Beyond T2 with three-electron density matrices: dichlorodifluoromethane (CCl₂F₂) with C–F1 at 2.3 Å, (6e, 6o)

The model geometry is C2v, with these bond lengths in Å: each C–F 1.33; each C–Cl 1.77. Angles: F1–C–F2 107°, Cl1–C–Cl2 111°. From there C–F1 is set to 2.3 Å, the pieces moving rigidly. H is the Coulomb Hamiltonian of 6 electrons in the 6 natural orbitals of a ¹A′ CASSCF/6-31G solution, with 26 inner orbitals (16 a′, 10 a″) kept full. This finite model is defined by its integrals in double precision, and its lower bounds say nothing about the continuum.

Orbitals (Cs labels; main atomic weights):
1 (a′): σ(C–Cl); Cl 3p 50%, C 2s 31%
2 (a″): σ(C–Cl); Cl 3p 61%, C 2p 37%
3 (a′): σ(C–F1); F1 2p 59%, C 2p 29%
4 (a′): σ*(C–F1); F1 2p 41%, C 2p 38%
5 (a′): σ*(C–Cl); Cl 3p 45%, C 2p 25%
6 (a″): σ*(C–Cl); C 2p 51%, Cl 3p 37%

The determinant Φ with occupations |222000⟩ lies at −1155.3385 hartree. E is H's lowest singlet eigenvalue, in millihartree (mEh) from there, and −E will be called the correlation energy. How much of the gap that the two-electron conditions leave do the four three-electron conditions close, and which of them matter?

Energy bounds are rounded outwards (lower ones down, upper ones up). The gaps and percentages that follow come from the printed numbers, except the last sentence's shares, which are rounded to add up to 100%.

⟨H⟩ is linear in the one- and two-electron density matrices (the moments), so its minimum under conditions that every state obeys is a lower bound, here certified in interval arithmetic. The minimizing moments are called the optimum. With annihilators a, occupations n = a†a and their total N, ⟨B†B⟩ ≥ 0 for any linear combination B of monomials aa (D), a†a† (Q) or a†a (G). For aaa (T1) or a†aa (T2), the three-electron terms cancel in ⟨B†B + BB†⟩ ≥ 0. The moments are spin-invariant, and obey the sum rules ⟨X(N − 6)⟩ = ⟨XS_z⟩ = 0 for X = 1 or a†a.

Full CI (95 ¹A′ functions) gives a state Ψ with the leading weights |222000⟩ 0.765, |220200⟩ 0.197, |112011⟩ 0.0095, |202002⟩ 0.0058, |022020⟩ 0.0050, |110211⟩ 0.0025. Ψ proves E ≤ −178.6500 and is numerically exact, so a lower bound's gap to that is its own slack. With two-electron moments alone:
conditions | E ≥ | gap | gap over −E | seconds
DQG | −187.25 | 8.60 | 4.8% | 0.2
DQG+T1 | −180.69 | 2.04 | 1.1% | 0.2
DQG+T1+T2 | −178.974 | 0.324 | 0.18% | 1

T1 and T2 each ask only that a sum of two squares be positive. With three-electron moments as further unknowns, each square can be held positive alone: ⟨B†B⟩ ≥ 0 for B of type aaa (D3) and a†a†a† (Q3), which add up to T1, and a†aa (E3) and a†a†a (F3), which add up to T2. The sum rules, now also with X = a†a†aa, tie the 20 electron triples to the 15 pairs. The unknowns grow from 204 to 1,579, and the new conditions are matrices of these sizes, by spatial symmetry.
operators | a′ | a″
D3, Q3, spin 1/2 | 36 | 34
D3, Q3, spin 3/2 | 8 | 12
E3, F3, spin 1/2 | 112 | 104
E3, F3, spin 3/2 | 44 | 46

Each line below adds some of them to DQG+T1+T2. An eigenvalue is the least value of a condition's mean square over B with coefficients of norm 1, and the last column has those below −10⁻⁵ of the conditions left out, at the optimum found. That optimum is uncertified. Its three-electron moments do not enter ⟨H⟩ and need not be unique, so one violated inequality can sometimes be mended at no cost, even where the whole condition cannot.
added | E ≥ | gap over −E | share of the DQG+T1+T2 gap closed | seconds | eigenvalues
D3 and Q3 | −178.969 | 0.18% | 1.5% | 4.9 | E3 −0.0023, F3 −0.0024
E3 | −178.7087 | 0.033% | 82% | 6.5 | D3 −0.00002, Q3 −0.00022, F3 −0.00029
F3 | −178.7030 | 0.030% | 84% | 6.9 | D3 −0.00023, E3 −0.00037
E3 and F3 | −178.6595 | 0.0053% | 97% | 8.5 | –
all four | −178.6590 | 0.0050% | 97% | 11 | –

With D3 and Q3, the optimum violates F3, for example on orbitals 2 [σ(C–Cl)], 3 [σ(C–F1)], 4 [σ*(C–F1)] and 6 [σ*(C–Cl)]. Take B₁ = n₂↑a†₆↑, B₂ = a†₄↑a†₆↑a₃↑, B₃ = a†₃↓a†₆↑a₄↓ and B₄ = a†₂↑a†₂↓a₆↓.
rounded mean of | Ψ | optimum
B₁†B₁ = n₂↑(1−n₆↑) = n₂↑ − n₂↑n₆↑ | 0.97665 | 0.97612
B₂†B₂ = n₃↑(1−n₄↑)(1−n₆↑) | 0.77822 | 0.77778
B₃†B₃ = (1−n₃↓)n₄↓(1−n₆↑) | 0.20145 | 0.20134
B₄†B₄ = (1−n₂↑)(1−n₂↓)n₆↓ | 0.00774 | 0.00780
B₁†B₂ = −n₂↑(1−n₆↑)a†₄↑a₃↑ | −0.00013 | −0.00047
B₁†B₃ = −n₂↑(1−n₆↑)a†₃↓a₄↓ | −0.00022 | −0.00024
B₁†B₄ = −a†₂↑a₆↑a₂↑a†₂↑a†₂↓a₆↓ = −a†₂↑a†₂↓a₆↓a₆↑ | 0.08543 | 0.08606
B₂†B₃ = (1−n₆↑)a†₃↑a†₃↓a₄↓a₄↑ | −0.39452 | −0.39416
B₂†B₄ = a†₃↑a₆↑a₄↑a†₂↑a†₂↓a₆↓ = a†₂↑a†₂↓a†₃↑a₆↓a₆↑a₄↑ | 0.00158 | 0.00345
B₃†B₄ = a†₄↓a₆↑a₃↓a†₂↑a†₂↓a₆↓ = a†₂↑a†₂↓a†₄↓a₆↓a₆↑a₃↓ | −0.00091 | −0.00089
For B = B₁ + 3B₂ + 6B₃ − 12B₄, the last column gives ⟨B†B⟩ = 0.97612 + 9×0.77778 + 36×0.20134 + 144×0.00780 − 6×0.00047 − 12×0.00024 − 24×0.08606 − 36×0.39416 − 72×0.00345 + 144×0.00089 = −0.03356, against 0.10821 in Ψ. T2 lets this pass, because the optimum's ⟨BB†⟩ is about 140, which makes up for it. Imposing this 4×4 block alone gains next to nothing.

The optima can be compared with Ψ. In this selection, n with no arrow counts both spins, and S is an orbital's spin.
rounded mean of | Ψ | all four | DQG+T1+T2 | DQG
n₁ | 1.969 | 1.969 | 1.968 | 1.962
n₂ | 1.960 | 1.960 | 1.959 | 1.954
n₃ | 1.586 | 1.586 | 1.586 | 1.586
n₄ | 0.414 | 0.414 | 0.414 | 0.414
n₅ | 0.037 | 0.037 | 0.037 | 0.042
n₆ | 0.034 | 0.034 | 0.035 | 0.042
a†₄↑a†₄↓a₃↓a₃↑ | −0.400 | −0.400 | −0.400 | −0.402
a†₆↑a†₆↓a₂↓a₂↑ | −0.085 | −0.085 | −0.086 | −0.092
a†₅↑a†₅↓a₁↓a₁↑ | −0.080 | −0.080 | −0.080 | −0.101
S₁·S₂ | −0.009 | −0.009 | −0.009 | −0.008
S₅·S₆ | −0.009 | −0.009 | −0.009 | −0.008

So −178.6590 ≤ E ≤ −178.6500. The three-electron conditions divide the gap by about 0.324/0.0090 = 36, for 11 times the run time. What is left is the sum of the certificate's squares in Ψ. In the one found, before rounding, F3 holds 52%, E3 holds 43%, D3 holds 3% and the others 2%.